Weighted clusters for a compass-type model on the rhombus-decorated square lattice, K = (1, 1)

Spins 1/2 with Pauli matrices σ = (X, Y, Z) sit on the infinite square lattice with every bond replaced by two paths of two bonds. Its 2D cell has five sites (A, B1 to B4), and B1(0,1) is B1 shifted by (0,1) cells. Each cell's eight bonds form two symmetry classes:
class 1, K₁ = 1: x-bonds A–B1, A–B3; z-bonds A–B2, A–B4 (making four-arm stars)
class 2, K₂ = 1: y-bonds A–B1(0,1), A–B2(−1,0), A–B3(0,1), A–B4(−1,0) (making four-arm stars)
H = Σ K σᵞᵢσᵞⱼ counts each bond once. Here γ is the bond's own axis. Bound the ground-state energy per site, e.

Bounds are rounded outwards (lower ones down, upper ones up). Gaps and percentages come from the printed numbers.

Let k₁, k₂ be the means of ⟨σᵞσᵞ⟩ over each class. Then e = 0.8 k₁ + 0.8 k₂. A symmetry that permutes the bonds' axes permutes X, Y and Z with them, by a rotation that includes time reversal if the permutation is odd. A site's half of its bonds splits by axis into anticommuting sums, with norms (1, 2, 1) at A and (0.5, 0.5) at B1. Their squares add, so e ≥ −(1/5)√(1² + 2² + 1²) − (4/5)√(0.5² + 0.5²) ≥ −1.0556.

Any state bounds e from above. These repeat a unit along the given cell vectors, perhaps with commuting or disjoint gates on top, so that interval arithmetic can evaluate them on the infinite lattice.
optimized unit | repeated by | e ≤
five unentangled spins | (1,0) (0,1) | −0.8 + 10⁻⁶
five spins with 8 commuting gates exp(−iθSᶻSᶻ), one a bond, in local axes | (1,0) (0,1) | −0.8777
one 15-site cluster | (1,0) (0,3) | −0.8682
one 15-site cluster joined by three 4-site gates | (1,2) (1,−1) | −0.8819

For Anderson's cluster bound, spread one cell's total couplings, 4 for k₁ and 4 for k₂, over the matching terms in a cluster, to make an operator W. Averaged over its symmetry copies, ⟨W⟩ = 5e in the ground state, so e ≥ λ/5 for its lowest eigenvalue λ. The weights can be tuned, and other terms added with weights that cancel over equivalent places, since neither changes that average. These are six of 48 clusters tried with tuned weights, each the best trade-off of bound and simplicity in its size range, except V, picked as a weaker contrast:
I, A with four of its eight neighbours: A, B1, B1(0,1), B2(−1,0), B2
II, a class-1 bond with five of its eight neighbours: A, B1, B3, A(0,−1), B4(−1,0), B4, B2(−1,0)
III, a class-1 bond with six of its eight neighbours and one further site: A, B1, B3, A(0,−1), B4(−1,0), B4, B1(0,1), B2(−1,0), A(−1,0)
IV, a class-1 bond with seven of its eight neighbours and two further sites: A, B1, B3, A(0,−1), B4(−1,0), B4, B1(0,1), B2(−1,0), B2, A(−1,0), A(1,0)
V, A with its eight neighbours and two further sites: A, B1, B2, B3, B4, A(1,0), A(0,−1), B1(0,1), B2(−1,0), B3(0,1), B4(−1,0)
VI, A with its eight neighbours and four further sites: A, B1, B2, B3, B4, A(1,0), A(0,−1), B1(0,1), B2(−1,0), B3(0,1), B4(−1,0), A(−1,0), A(0,1)

The table has certified lower bounds on e, with the number of free weights in brackets. The gap is from a row's best bound to the best trial state's energy, relative to that energy's magnitude, 0.8819.
cluster | sites | bonds by class | equal weights | tuned weights | added pair terms | added four-site terms | gap | seconds
I | 5 | 2+2 | −0.9798 | none free | none free | none free | 11% | <0.1
II | 7 | 3+4 | −0.9891 | −0.9564 (5) | −0.9301 (29) | not run | 5.5% | 0.2
III | 9 | 5+5 | −1.0222 | −0.9282 (8) | −0.9127 (56) | not run | 3.5% | 3
IV | 11 | 6+7 | −1.0249 | −0.9145 (11) | −0.8919 (108) | not run | 1.1% | 26
V | 11 | 4+8 | −0.9599 | −0.9380 (1) | −0.8887 (6) | not run | 0.77% | 1
VI | 13 | 8+8 | −1.0305 | −0.9085 (2) | −0.8848 (15) | not run | 0.33% | 42
On VI, tuned weights close 82% of the gap from −1.0305 and added pair terms 16%.

Number the sites of IV from 1 to 11. Each row's terms share its weight evenly.
for | terms | equal weight | mean in a ground state of that W | tuned weight
k₁ | 1–2 | 2/3 | −0.367 | 0.83
k₁ | 1–3 | 2/3 | −0.367 | 0.84
k₁ | 1–6 | 2/3 | −0.367 | 0.82
k₁ | 1–9 | 2/3 | −0.367 | 0.83
k₁ | 5–10 | 2/3 | −0.857 | 0.34
k₁ | 8–10 | 2/3 | −0.857 | 0.34
k₂ | 1–5 | 4/7 | −0.448 | 1.57
k₂ | 1–7 | 4/7 | −0.715 | 0.28
k₂ | 1–8 | 4/7 | −0.448 | 1.55
k₂ | 2–4 | 4/7 | −0.912 | 0.15
k₂ | 3–4 | 4/7 | −0.912 | 0.15
k₂ | 6–11 | 4/7 | −0.912 | 0.15
k₂ | 9–11 | 4/7 | −0.912 | 0.15
Equal weights let k₁ be −0.857 on 5–10 but −0.367 on the equivalent 1–6. Tuning gives these two terms the weights 0.34 and 0.82, and both means become −0.332 in a mixture of the tuned W's lowest states. With these rounded weights, interval Cholesky factorization proves W ≥ −4.5722, so e ≥ −0.9145.

That optimum still tells apart operators that the lattice makes equivalent. Added terms equalize the set below, the best of up to four tried, using two of the 97 further free weights.
added terms | mean beforehand | weight
X₂X₃ | 0.546 | 0.187
Z₅Z₈ | 0.197 | −0.377
Z₆Z₉ | 0.546 | 0.19
The 13 earlier weights are now 0.881, 0.88, 0.888, 0.88, 0.223, 0.248, 1.533, 0.839, 1.613, 0.001, 0.008, 0.004, 0.002. With this rounding, W ≥ −4.4684, so e ≥ −0.8937, a gain of 0.0208. The table's −0.8919 comes from a separate certificate, with all 108 free weights tuned to seven decimals.

The best lower bound is the table's entry for VI with added pair terms, whose certificate isn't printed. So −0.8848 ≤ e ≤ −0.8819, which is 0.0819 to 0.0848 below the unentangled state's −0.8. Diagonalizing 10 sites with periods (1,1) (1,−1) gives an uncertified −0.8837.
uncertified mean | optimum of cluster VI | best trial state | difference × coefficient in e
k₁ | −0.2279 | −0.2107 | 0.0138
k₂ | −0.8780 | −0.8918 | −0.0110
The last column adds up to 0.0028, which differs from cluster VI's gap of 0.0029 owing to rounding.

Retuning cluster IV, without added terms, at other values of K₂ gives these bounds, beside its uncertified means:
K₂ | e ≥ | k₁ | k₂
0.25 | −0.5869 | −0.68 | −0.21
0.5 | −0.6530 | −0.59 | −0.45
0.75 | −0.7653 | −0.46 | −0.67
1.25 | −1.0854 | −0.25 | −0.89
1.5 | −1.2676 | −0.19 | −0.93
2 | −1.6476 | −0.13 | −0.96
Used as a trial state at another K₂, the original ground state has energy e + (0.8 k₂)(K₂ − 1), which can't be below that row's bound. Since e ≤ −0.8819, K₂ = 2 gives k₂ ≥ (−1.6476 + 0.8819)/0.8 ≥ −0.958 and K₂ = 0.75 gives k₂ ≤ (−0.7653 + 0.8819)/(−0.2) ≤ −0.583.